The saturation field of a spin-½ Heisenberg strip with two sites, two triangles and four squares per cell

Each cell n ∈ ℤ has spins aₙ and bₙ of length ½ (ħ = 1), and

H = H₀ − h Sᶻ_total, with H₀ = Σₙ [aₙ·bₙ + bₙ·aₙ₊₂ + aₙ·aₙ₊₁ + aₙ·aₙ₊₂ + 0.75 bₙ·bₙ₊₁].

Bracket h_sat, the least h at which the polarized state is a ground state.

Upper bounds are rounded up.

The polarized state has ⟨H₀⟩ = 4 × 1/4 + 0.75 × 1/4 = 1.1875 per cell. A magnon (one spin lowered by a step) of momentum k costs an eigenvalue of h + T, where the Hermitian matrix T has

T_aa = −3 + cos k + cos 2k, T_bb = −1.75 + 0.75 cos k, T_ab = 0.5 (1 + e^(−2ik)).

With u = cos k, det(h + T) = h² + 2u²h + 1.75uh − 5.75h + 1.5u³ − 3.75u² − 4.75u + 7. This is h(h − 2) at k = 0 and h² − 5.5h + 6.5 at k = π. Over all k, the largest root in h occurs at k ≈ 0.607π. Below it a magnon lowers the energy, so h_sat ≥ h₁ ≈ 4.16250.

For each spin let ν = ½ − Sᶻ and β = S⁺. Then, summing the quadratic form over sites, H = const + β†(h + T)β + V, with

V = Σₙ [ν(aₙ)ν(bₙ) + ν(bₙ)ν(aₙ₊₂) + ν(aₙ)ν(aₙ₊₁) + ν(aₙ)ν(aₙ₊₂) + 0.75 ν(bₙ)ν(bₙ₊₁)].

Every part is nonnegative at h₁, so h_sat = h₁ exactly.

For comparison, H is the sum of the translates of

K = (1/2) (a₁·b₁ + a₂·b₂ + a₁·a₂ + a₂·a₃) + b₁·a₃ + a₁·a₃ + (3/4) b₁·b₂ − h[(1/3) (aᶻ₁ + aᶻ₂ + aᶻ₃) + (1/2) (bᶻ₁ + bᶻ₂)],

whose polarized state lies below all its states with 1, 2, 3 and 4 magnons beyond h ≈ 5.10603, 3.369, 2.265 and 1.149 respectively (no larger number needs more than the highest of these), so h_sat ≤ 5.107. Adding to K the best terms that cancel between translates gives 4.16251.

With coupling g on bₙ·bₙ₊₁, the cluster b₁…b₄ confirms each h₁ as h_sat to 0.00001:

g | h₁ | reached at
−0.75 | 4.1423 | k ≈ 0.592π
0.375 | 4.1539 | k ≈ 0.600π
1.125 | 4.1799 | k ≈ 0.625π
1.5 | (7 + √5)/2 ≈ 4.6180 | k = π
2.25 | (17 + √41)/4 ≈ 5.8508 | k = π
3 | 5 + √5 ≈ 7.2361 | k = π